Order of two Bloch levels at Γ in an orthorhombic lattice with space group Pbca

A particle in the infinite continuum has H = −∇² + V, with

V = −0.4 C₁ + 0.4 C₂ + 0.2 C₃
C₁ = cos x cos y cos z
C₂ = sin x sin 2z
C₃ = sin 2x sin y

The coordinates are the phases bᵢ·r of the cell's reciprocal basis, so ∇² = ∂x² + 1.5∂y² + 0.5∂z², with energies in units of ħ²b₁²/2m. Reciprocal vectors G = (h, j, l) have integer entries, and |G|² = h² + 1.5j² + 0.5l².

At Bloch vector k = (0, 0, 0), sector A is even under (x, y, z) → (−x + π, y + π, z) and (−x, −y, −z), and odd under (−x + π, −y, z + π). Sector B is even under (−x + π, y + π, z) and (x + π, y, −z + π), and odd under (x, −y + π, z + π). Bound their lowest levels, E_A and E_B, and Δ = E_B − E_A.

Bounds are rounded outwards (lower ones down, upper ones up). Percentages, and bounds on Δ for this V, come from the printed numbers.

Term by term V ≥ −(0.4×1 + 0.4×1 + 0.2×1) = −1, and subdividing the cell proves V ≥ v = −0.582.

Sector A has symmetrized waves of kinetic energy 0.5, 1.5, 2.5, …, of which twelve are needed.

function | kinetic energy t | mean square
f₁ = cos z | 0.5 | 1/2
f₂ = sin x sin z | 1.5 | 1/4
f₃ = cos x cos y | 2.5 | 1/4
f₄ = cos x sin y sin z | 3 | 1/8
f₅ = cos 2x cos z | 4.5 | 1/4
f₆ = cos x cos y cos 2z | 4.5 | 1/8
f₇ = cos 3z | 4.5 | 1/2
f₈ = sin x sin 3z | 5.5 | 1/4
f₉ = sin 2x sin y cos z | 6 | 1/8
f₁₀ = sin 2x cos y sin 2z | 7.5 | 1/8
f₁₁ = cos 2x cos 3z | 8.5 | 1/4
f₁₂ = cos 3x sin y sin z | 11 | 1/8

C₁f₁ = (1/2) f₃ + (1/2) f₆
C₂f₁ = (1/2) f₂ + (1/2) f₈
C₃f₁ = f₉
Vf₁ = 0.2 f₂ − 0.2 f₃ − 0.2 f₆ + 0.2 f₈ + 0.2 f₉
C₁f₂ = (1/4) f₁₀
C₂f₂ = (1/4) f₁ − (1/4) f₅ − (1/4) f₇ + (1/4) f₁₁
C₃f₂ = (1/2) f₄ − (1/2) f₁₂
Vf₂ = 0.1 f₁ + 0.1 f₄ − 0.1 f₅ − 0.1 f₇ − 0.1 f₁₀ + 0.1 f₁₁ − 0.1 f₁₂

So f₁ has energy θ = 0.5, and squared couplings (after normalization) w₂ = 0.2²/2 = 0.02, w₃ = 0.2²/2 = 0.02, w₆ = 0.2²/4 = 0.01, w₈ = 0.2²/2 = 0.02 and w₉ = 0.2²/4 = 0.01. Orthogonal to f₁ and f₂, H ≥ t + v ≥ 2.5 − 0.582 = 1.918. So E = 0.4574 is a lower bound if the Schur complement of H − E on f₁ and f₂ is nonnegative. Each other function lowers that by at most the product of its couplings over t + v − E, which leaves 1/2 × [[a, b], [b, c]], with
a = 0.0426 − 0.02/1.4606 − 0.01/3.4606 − 0.02/4.4606 − 0.01/4.9606 ≥ 0.01951
c = 0.5213 − 0.0025/1.9606 − 0.015/3.4606 − 0.0025/6.4606 − 0.005/7.4606 − 0.0025/9.9606 ≥ 0.51438
b = 0.1
As a > 0 and ac ≥ b², E_A ≥ 0.4574. From above, f₁ + u f₂ has energy (0.5 + 0.2 u + 0.75 u²)/(1 + 0.5 u²), and u = −0.2 gives E_A ≤ 0.4804.

Sector B starts at t = 0.5, 1.5, 3, …, of which twelve are needed.

function | t | mean square
g₁ = sin z | 0.5 | 1/2
g₂ = sin x cos z | 1.5 | 1/4
g₃ = cos x sin y cos z | 3 | 1/8
g₄ = cos 2x sin z | 4.5 | 1/4
g₅ = cos x cos y sin 2z | 4.5 | 1/8
g₆ = sin 3z | 4.5 | 1/2
g₇ = sin 2x cos y | 5.5 | 1/4
g₈ = sin x cos 3z | 5.5 | 1/4
g₉ = sin 2x sin y sin z | 6 | 1/8
g₁₀ = sin 2x cos y cos 2z | 7.5 | 1/8
g₁₁ = cos 2x sin 3z | 8.5 | 1/4
g₁₂ = cos 3x sin y cos z | 11 | 1/8

C₁g₁ = (1/2) g₅
C₂g₁ = (1/2) g₂ − (1/2) g₈
C₃g₁ = g₉
Vg₁ = 0.2 g₂ − 0.2 g₅ − 0.2 g₈ + 0.2 g₉
C₁g₂ = (1/4) g₇ + (1/4) g₁₀
C₂g₂ = (1/4) g₁ − (1/4) g₄ + (1/4) g₆ − (1/4) g₁₁
C₃g₂ = (1/2) g₃ − (1/2) g₁₂
Vg₂ = 0.1 g₁ + 0.1 g₃ − 0.1 g₄ + 0.1 g₆ − 0.1 g₇ − 0.1 g₁₀ − 0.1 g₁₁ − 0.1 g₁₂

Here θ = 0.5, and w₂ = 0.2²/2 = 0.02, w₅ = 0.2²/4 = 0.01, w₈ = 0.2²/2 = 0.02 and w₉ = 0.2²/4 = 0.01. Keeping g₁ and g₂, with E = 0.4708 below 3 − 0.582:
a = 0.0292 − 0.01/3.4472 − 0.02/4.4472 − 0.01/4.9472 ≥ 0.01978
c = 0.5146 − 0.0025/1.9472 − 0.015/3.4472 − 0.005/4.4472 − 0.0025/6.4472 − 0.005/7.4472 − 0.0025/9.9472 ≥ 0.50652
b = 0.1
As a > 0 and ac ≥ b², E_B ≥ 0.4708. From above, g₁ + u g₂ has energy (0.5 + 0.2 u + 0.75 u²)/(1 + 0.5 u²), and u = −0.2 gives E_B ≤ 0.4804.

So far −0.0096 ≤ Δ ≤ 0.023, which leaves the order open. Now let P project on a sector's n functions of least kinetic energy, listed above or not. Ritz's upper bound ignores the rest. Schur's lower bound keeps the couplings to them, but lowers V to −0.582 among them. Aronszajn's lowers W = V + 0.582 ≥ 0 to WP(PWP)⁻¹PW, and also bounds the second level, which Temple's inequality needs.

sector | n | Ritz (upper) | Schur | Aronszajn | Temple | (upper − best lower)/splitting | time
A | 1 | 0.500 | 0.435 | 0.441 | 0.335 | 618% | 4 ms
A | 3 | 0.4708 | 0.4612 | 0.4614 | 0.4315 | 98% | 4 ms
A | 7 | 0.4682 | 0.4616 | 0.4617 | 0.4389 | 68% | 4 ms
A | 16 | 0.462409 | 0.462383 | 0.462383 | 0.462154 | 0.27% | 5 ms
A | 39 | 0.46238560 | 0.46238463 | 0.46238464 | 0.46237099 | 0.010% | 7 ms
A | 88 | 0.46238468 | 0.46238467 | 0.46238467 | 0.46238465 | 0.00010% | 16 ms
B | 1 | 0.500 | 0.448 | 0.452 | 0.377 | 502% | 4 ms
B | 3 | 0.4804 | 0.4708 | 0.4710 | 0.4406 | 98% | 4 ms
B | 8 | 0.4738 | 0.4717 | 0.4717 | 0.4638 | 22% | 4 ms
B | 18 | 0.471957 | 0.471937 | 0.471937 | 0.471755 | 0.21% | 5 ms
B | 41 | 0.47193882 | 0.47193847 | 0.47193847 | 0.47193318 | 0.0037% | 7 ms
B | 96 | 0.47193849 | 0.47193848 | 0.47193848 | 0.47193847 | 0.00010% | 18 ms

Hence 0.00955380 ≤ Δ ≤ 0.00955382, and A is lower. Among all the levels at this k (uncertified), E_A is band 2 and E_B is band 3.

First-order perturbation theory gives Δ = 0, missing the splitting. Second order gives 0.5 − 0.02/1 − 0.02/2 − 0.01/4 − 0.02/5 − 0.01/5.5 ≈ 0.46168 for A, which is provably too low, by about 7.4% of |Δ|. For B it gives 0.5 − 0.02/1 − 0.01/4 − 0.02/5 − 0.01/5.5 ≈ 0.47168, which is provably too low, by about 2.7% of |Δ|.

With λV in place of V, the two unrounded second-order sums predict Δ ≈ 0.01 λ².

λ | predicted | certified Δ
−1 | 0.0100 | [0.00955, 0.00956]
0.25 | 0.000625 | [0.000623, 0.000624]
0.5 | 0.00250 | [0.00247, 0.00248]
1 | 0.0100 | [0.00955, 0.00956]
2 | 0.0400 | [0.0338, 0.0339]
4 | 0.160 | [0.0950, 0.0951]